Does a stack of two dielectric layers reflect at every angle up to 90°?

An infinite stack of period 1 has thicknesses d = 0.5 and 0.5 and permittivities ε = 8 and 2.5. Let ν be the period over the vacuum wavelength, and λ = (2πν)². Light that has angle θ in vacuum obeys −(p u′)′ = λ w u, with p = 1 and w = ε − sin²θ for TE waves, or p = 1/ε and w = 1 − sin²θ/ε for TM waves. The first gap runs from ν₁ to ν₂. Is any frequency in it for both polarizations and all θ ≤ 90°?

Bounds are rounded outwards (lower ones down, upper ones up). Percentages come from the printed numbers.

As θ grows w falls, so by min–max every edge rises, and only ν₂ at 0° and ν₁ at 90° matter. At 0° the two polarizations have the same bands, so start there with TE. The edges are the two lowest antiperiodic eigenvalues λⱼ = 1/xⱼ, and by Hadamard's theorem the period's transfer matrix has (2 + tr T)/4 = Π(1 − λxⱼ). A layer with r = d/p, m = wd and φ² = λrm multiplies (u, pu′) by [[cos φ, r sin φ/φ], [−λm sin φ/φ, cos φ]]. The running product T is a power series with exact rational coefficients, shown here cut short and rounded:

through layer | r | m | T₁₁ | T₁₂ | T₂₁ | T₂₂
1 | 0.5 | 4 | 1 − λ + 0.16667λ² | 0.5 − 0.16667λ | −4λ + 1.3333λ² | 1 − λ + 0.16667λ²
2 | 0.5 | 1.25 | 1 − 3.3125λ + 1.3704λ² | 1 − 0.875λ | −5.25λ + 3.9635λ² | 1 − 1.9375λ + 0.76888λ²

The full, unrounded product has
(2 + tr T)/4 ≈ 1 − 1.3125 λ + 0.5348307 λ² − 0.08670247 λ³ + 0.007526473 λ⁴ − 0.0004065201 λ⁵ + …

The xⱼ are the Green's operator's eigenvalues, all positive, and Newton's identities give its traces sₙ = Σ xⱼⁿ:
s₁ = Σr Σm/4 = 1×5.25/4 = 1.3125
s₂ ≈ 1.3125 s₁ − 0.5348307 × 2 ≈ 0.6529949
s₃ ≈ 1.3125 s₂ − 0.5348307 s₁ + 0.08670247 × 3 ≈ 0.4151979
s₄ ≈ 1.3125 s₃ − 0.5348307 s₂ + 0.08670247 s₁ − 0.007526473 × 4 ≈ 0.2793966
s₅ ≈ 1.3125 s₄ − 0.5348307 s₃ + 0.08670247 s₂ − 0.007526473 s₁ + 0.0004065201 × 5 ≈ 0.1934178

Since x₁ ≤ s₁, ν₁ ≥ 0.138 (Lyapunov, Krein). The ratio sₙ/sₙ₋₁ bounds x₁ from below, being a weighted mean of the xⱼ. Likewise the roots of (s₃ − xs₂)(s₅ − xs₄) = (s₄ − xs₃)² are Ritz values, and bound x₁ and x₂ from below. From these s₂ to s₅, x² − 1.02394x + 0.223187 ≈ 0, so x₁ ≥ 0.70926 and x₂ ≥ 0.314. Each leaves less of s₅ for the other: x₁⁵ + x₂⁵ ≤ s₅, with x₂ ≤ x₁, gives x₁ ≤ 0.71766 and x₂ ≤ 0.426. The exact traces confirm all four. Without rounding, in terms of ν = 1/(2π√x), and ending at other traces, against a true gap of about 0.07446 (uncertified, from the roots of 2 + tr T):

last trace | ν₁ | ν₂ | share of the gap proved
1 | ≥ 0.138 | ≥ 0.196 | none
2 | [0.177, 0.226] | ≥ 0.210 | none
3 | [0.184, 0.200] | ≥ 0.216 | 21.5%
4 | [0.1866, 0.1928] | [0.224, 0.452] | 41.9%
5 | [0.1878, 0.1890] | [0.244, 0.284] | 73.9%
6 | [0.188197, 0.188297] | [0.2582, 0.2656] | 93.9%
7 | [0.1882291, 0.1882369] | [0.2619, 0.2632] | 98.9%
8 | [0.1882316, 0.1882323] | [0.26258, 0.26276] | 99.8%
9 | [0.1882318, 0.1882320] | [0.262679, 0.262705] | 99.98%

For TM at 90°:

through layer | r | m | T₁₁ | T₁₂ | T₂₁ | T₂₂
1 | 4 | 0.4375 | 1 − 0.875λ + 0.12760λ² | 4 − 1.1667λ | −0.4375λ + 0.12760λ² | 1 − 0.875λ + 0.12760λ²
2 | 1.25 | 0.3 | 1 − 1.6094λ + 0.49121λ² | 5.25 − 3.0885λ | −0.7375λ + 0.49089λ² | 1 − 2.2625λ + 0.72253λ²

The full, unrounded product has
(2 + tr T)/4 ≈ 1 − 0.96796875 λ + 0.3034342 λ² − 0.03790300 λ³ + 0.002535091 λ⁴ − 0.0001054943 λ⁵ + …

s₁ = Σr Σm/4 = 5.25×0.7375/4 = 0.96796875
s₂ ≈ 0.96796875 s₁ − 0.3034342 × 2 ≈ 0.3300951
s₃ ≈ 0.96796875 s₂ − 0.3034342 s₁ + 0.03790300 × 3 ≈ 0.1395159
s₄ ≈ 0.96796875 s₃ − 0.3034342 s₂ + 0.03790300 s₁ − 0.002535091 × 4 ≈ 0.06143344
s₅ ≈ 0.96796875 s₄ − 0.3034342 s₃ + 0.03790300 s₂ − 0.002535091 s₁ + 0.0001054943 × 5 ≈ 0.02771693

From these s₂ to s₅, x² − 0.710252x + 0.114082 ≈ 0, so x₁ ≥ 0.46481 and x₂ ≥ 0.245. Then x₁ ≤ 0.48500 and x₂ ≤ 0.360. The exact traces confirm all four. Without rounding, in terms of ν = 1/(2π√x), and ending at other traces, against a true gap of about 0.053715:

last trace | ν₁ | ν₂ | share of the gap proved
1 | ≥ 0.161 | ≥ 0.228 | none
2 | [0.209, 0.273] | ≥ 0.249 | none
3 | [0.220, 0.245] | ≥ 0.251 | 11.2%
4 | [0.225, 0.239] | [0.255, 0.601] | 29.8%
5 | [0.2285, 0.2335] | [0.265, 0.322] | 58.6%
6 | [0.23019, 0.23085] | [0.2789, 0.2887] | 89.5%
7 | [0.230430, 0.230491] | [0.2833, 0.2848] | 98.3%
8 | [0.2304527, 0.2304582] | [0.28405, 0.28425] | 99.8%
9 | [0.2304547, 0.2304553] | [0.284154, 0.284180] | 99.97%

So ν₁ at 90° lies in [0.2304547, 0.2304553] for TM, and nine traces likewise put it in [0.20303, 0.20304] for TE, against [0.262679, 0.262705] for ν₂ at 0°. Hence 0.2304553 < ν < 0.262679 is in the gap throughout, which is 43% of the gap proved at 0°.